23 particles with the Coulomb repulsion 1/r in a periodic 3D cell

23 identical classical particles lie in a periodic cell of volume 23, which is a cube. They and their images interact by v(r) = 1/r, in a uniform neutralizing background. Enclose e₀, the least value of the energy per particle e.

Bounds are rounded outwards (lower ones down, upper ones up). Gaps come from the printed bounds.

The edges are 2.844, 2.844, 2.844, and the wave exp(2πik·x) with indices (n₁ n₂ n₃) has k² = q/8.088, where q = n₁² + n₂² + n₃². Take Ewald's split v = s + w with s = erfc(√π r)/r, and let a hat denote the Fourier transform. Then e = b + ½ Σ s(r) + ½ Σ m ŵ(k). The first sum is over a particle's partners and images, averaged over particles, and the second over k ≠ 0, with m = |Σ exp(2πik·x)|²/529. The constant is b = [−ŝ(0) − w(0)]/2 = −1.5. Both sums are nonnegative, and a particle's own images give 1.07×10⁻¹², so e₀ ≥ −1.5000.

A Bravais lattice fits if its reciprocal basis has integer indices with determinant ±23. The best found are:
basis | q | first three r (partners) | ½ Σ s | ½ Σ m ŵ | e, at most
(2 −1 −2) (2 2 −1) (1 0 3) | 9, 9, 10 | 0.997 (2), 1.064 (2), 1.166 (2) | 0.0297 | 0.0323 | −1.4380
(2 −1 −1) (1 0 3) (1 3 1) | 6, 10, 11 | 0.95 (2), 0.974 (2), 1.085 (2) | 0.04245 | 0.05403 | −1.4035
(1 −1 −2) (2 −1 2) (1 3 −1) | 6, 9, 11 | 0.9 (2), 1.005 (2), 1.126 (2) | 0.04620 | 0.05651 | −1.3972
(1 2 1) (2 −1 −2) (3 −1 2) | 6, 9, 14 | 0.874 (2), 1.071 (2), 1.085 (2) | 0.04814 | 0.05687 | −1.3949
None of 304 numerical descents beats the first.

Following Delsarte and Yudin, move a function g(x) = Σ g_k cos(2πk·x)/23 from the first sum to the second. Both stay nonnegative if g lies below s summed over images and g_k ≥ −ŵ(k), and the bound rises by [g₀ − g(0)]/2. Linear programs find g, and Taylor bounds on boxes prove the inequality. Gaps are relative to the 0.0620 between b and the upper bound. Unused waves have g_k = 0, so their ½ Σ m ŵ is dropped, which is listed for the best trial on the same scale. The relaxed (dual) optimum can give an unused wave an impossible m ≤ −0.002, and the first with k² < 5.5 is named.
q up to | waves | lower bound | gap | dropped | violated | seconds
2 | 18 | −1.4976 | 96% | 52% | m(1 1 1) = −0.65 | 0.1
5 | 56 | −1.4805 | 69% | 52% | m(2 1 1) = −0.12 | 0.3
9 | 122 | −1.4692 | 50% | 24% | m(3 2 2) = −0.19 | 0.5
19 | 364 | −1.4457 | 12% | under 0.1% | m(3 3 2) = −0.065 | 0.8
29 | 690 | −1.4452 | 12% | under 0.1% | m(5 2 2) = −0.072 | 1.3
38 | 1020 | −1.4450 | 11% | under 0.1% | m(4 4 3) = −0.047 | 1.3
So −1.4450 ≤ e₀ ≤ −1.4380.

Some waves of the best certificate, with m averaged over those related by symmetry (uncertified; 0 means zero within the solvers' tolerance):
indices | number | q | k | ŵ | ŵ + g_k | m, relaxed | m, trial
(1 0 0) | 6 | 1 | 0.352 | 1.75 | 1.76 | 0 | 0
(1 1 0) | 12 | 2 | 0.497 | 0.592 | 0.591 | 0 | 0
(1 1 1) | 8 | 3 | 0.609 | 0.268 | 0.257 | 0 | 0
(2 0 0) | 6 | 4 | 0.703 | 0.136 | 0.118 | 0 | 0
(2 1 0) | 24 | 5 | 0.786 | 0.0738 | 0.0562 | 0 | 0
(2 1 1) | 24 | 6 | 0.861 | 0.0417 | 0.0249 | 0 | 0
(2 2 0) | 12 | 8 | 0.995 | 0.0144 | 0.0023 | 0 | 0
(2 2 1) | 24 | 9 | 1.055 | 0.00867 | 0 | 0.099 | 0.17
(3 0 0) | 6 | 9 | 1.055 | 0.00867 | 0 | 0.024 | 0
(3 1 0) | 24 | 10 | 1.112 | 0.00529 | 0 | 0.12 | 0.17
(3 1 1) | 24 | 11 | 1.166 | 0.00326 | 0 | 0.18 | 0.083
(2 2 2) | 8 | 12 | 1.218 | 0.00203 | 0 | 0.29 | 0
(3 2 0) | 24 | 13 | 1.268 | 0.00127 | 0 | 0.066 | 0
(3 2 1) | 48 | 14 | 1.316 | 0.000799 | 0 | 0.0013 | 0.042
(3 2 2) | 24 | 17 | 1.450 | 0.000205 | 0.00095 | 0 | 0.083
Over all waves, and from unrounded values, the trial's ½ Σ (ŵ + g_k) m is 16% of the gap, with 14% from (3 2 2), and its pairs' s − g is the rest.

The infinite bcc crystal has e = −1.4442. That lies within the enclosure, so no frustration is proved.